A moment hierarchy for spins 1 on a 25-site fragment of the simple cubic lattice

All 25 sites have spin s = 1. H = Σ J Sᵢ·Sⱼ over 48 bonds:
J = 1 on 1–2, 1–4, 1–10, 2–5, 2–11, 3–4, 3–6, 3–12, 4–5, 4–7, 4–13, 5–8, 5–14, 6–7, 6–15, 7–8, 7–16, 8–17, 9–10, 9–12, 9–18, 10–11, 10–13, 10–19, 11–14, 11–20, 12–13, 12–15, 12–21, 13–14, 13–16, 13–22, 14–17, 14–23, 15–16, 15–24, 16–17, 16–25, 18–19, 18–21, 19–20, 19–22, 20–23, 21–22, 21–24, 22–23, 22–25, 24–25
It has 8.5×10¹¹ states and 12 site symmetries. Enclose its ground-state energy E₀.

Bounds are rounded outwards (lower ones down, upper ones up). Gaps and percentages come from the printed bounds.

Luttinger–Tisza. As a matrix, J + diag(μ) ⪰ 0 for μ = 3 on {1,2,3,6,8,9,17,18,20,23,24,25}, 5 on {4,10,12,14,16,22}, 4 on {5,7,11,15,19,21} and 6 on {13}. Then H + ½Σ μSᵢ² is a sum of squares, and E₀ ≥ −½Σ μ s(s+1) = −½(12×3×2 + 6×5×2 + 6×4×2 + 6×2) ≥ −96.000. With s² instead, unentangled states have ⟨H⟩ ≥ −48.000.

Or split H into solvable pieces and their symmetry images, and add up the minima. S(A) sums the spins on the sites A:
  S₄·S(1,3,5,7,13) ≥ −1×(5 + 1) = −6 [6 images]
  S₂·S(1,5,11) ≥ −1×(3 + 1) = −4 [6 images]
So E₀ ≥ −6×6 − 6×4 = −60. Luttinger–Tisza's optimum would make S₄·S(1,3,5,7,13) ≈ −10.0, below its minimum.

Singlets on 2–5, 3–6, 4–7, 8–17, 9–18, 10–19, 11–20, 12–21, 13–22, 14–23, 15–24, 16–25 give E₀ ≤ −12×2 = −24.

Matrix-product states of spin 1 keeping 10, 30, 100 and 300 multiplets (46 s) certify E₀ ≤ −55.133, −56.382, −56.693 and −56.727. From below, minimize ⟨H⟩ over moments that obey ⟨O†O⟩ ≥ 0 for O in a growing span of operators, and two commutator conditions that any ground state meets. Quadratics are Sᵢ·Sⱼ, Sᵢ×Sⱼ and the symmetric traceless tensors SᵢᵃSⱼᵇ (also with i = j). Gaps are relative to the best trial energy, −56.727:
  the identity and the 25 spins, which is Luttinger–Tisza with the best μ (37 moments, <0.1 s): E₀ ≥ −96.000, gap 69%
  + quadratics on the 48 bonds (458 moments, 0.4 s): E₀ ≥ −58.417, gap 3.0%
  + quadratics on 135 pairs within distance 2 (2101 moments, 5 s): E₀ ≥ −57.278, gap 0.97%
  + ⟨[H, Sᵢ·Sⱼ×Sₖ]⟩ = 0 on connected sites (2101 moments, 6 s): E₀ ≥ −57.277, gap 0.97%
  + ⟨[O†, [H, O]]⟩ ≥ 0 on bonds (2101 moments, 7 s): no gain at this precision
So −2.2911 ≤ E₀/25 ≤ −2.2690. Entanglement gains at least −48 + 56.727 = 8.727, and the enclosure's width, 0.55, is 6.3% of that.

The quadratics gain 38.722 in reaching −57.278. That bound falls to −60.667 (9% of the gain lost) without Sᵢ·Sⱼ, falls to −72.979 (41% of the gain lost) without Sᵢ×Sⱼ and barely changes without the tensors.

Uncertified mean ⟨Sᵢ·Sⱼ⟩ in the last relaxation (trial state in brackets), for 96 of the 300 pairs:
  distance 1: −1.338 (−1.323) on 6 pairs like 1–2, −1.183 (−1.169) on 12 pairs like 1–4, −1.231 (−1.218) on 12 pairs like 2–5, −1.137 (−1.133) on 12 pairs like 4–5, −1.104 (−1.091) on 6 pairs like 4–13
  distance 2: 0.863 (0.864) on 6 pairs like 1–3, 0.936 (0.937) on 12 pairs like 1–5
  distance 3: −0.842 (−0.836) on 12 pairs like 1–6
  distance 4: 0.841 (0.803) on 12 pairs like 1–15
  distance 5: −0.826 (−0.797) on 6 pairs like 1–24
The pieces' gap of 5.8% arises as the trial state's unrounded correlations give S₄·S(1,3,5,7,13) ≈ −5.69 against −6 and S₂·S(1,5,11) ≈ −3.76 against −4.

With ⟨H⟩ at most the trial energy, quadratics and commutators certify that in any ground state ⟨Sᵢ·Sⱼ⟩, averaged over the 6 pairs like 4–13, is in [−1.142, −0.962], out of [−2, 1]. Likewise 0.6 ≤ S(S+1) ≤ 9.2, so the total spin is between 1 and 2. As no loop is frustrated, Lieb–Mattis does better, and gives exactly 1.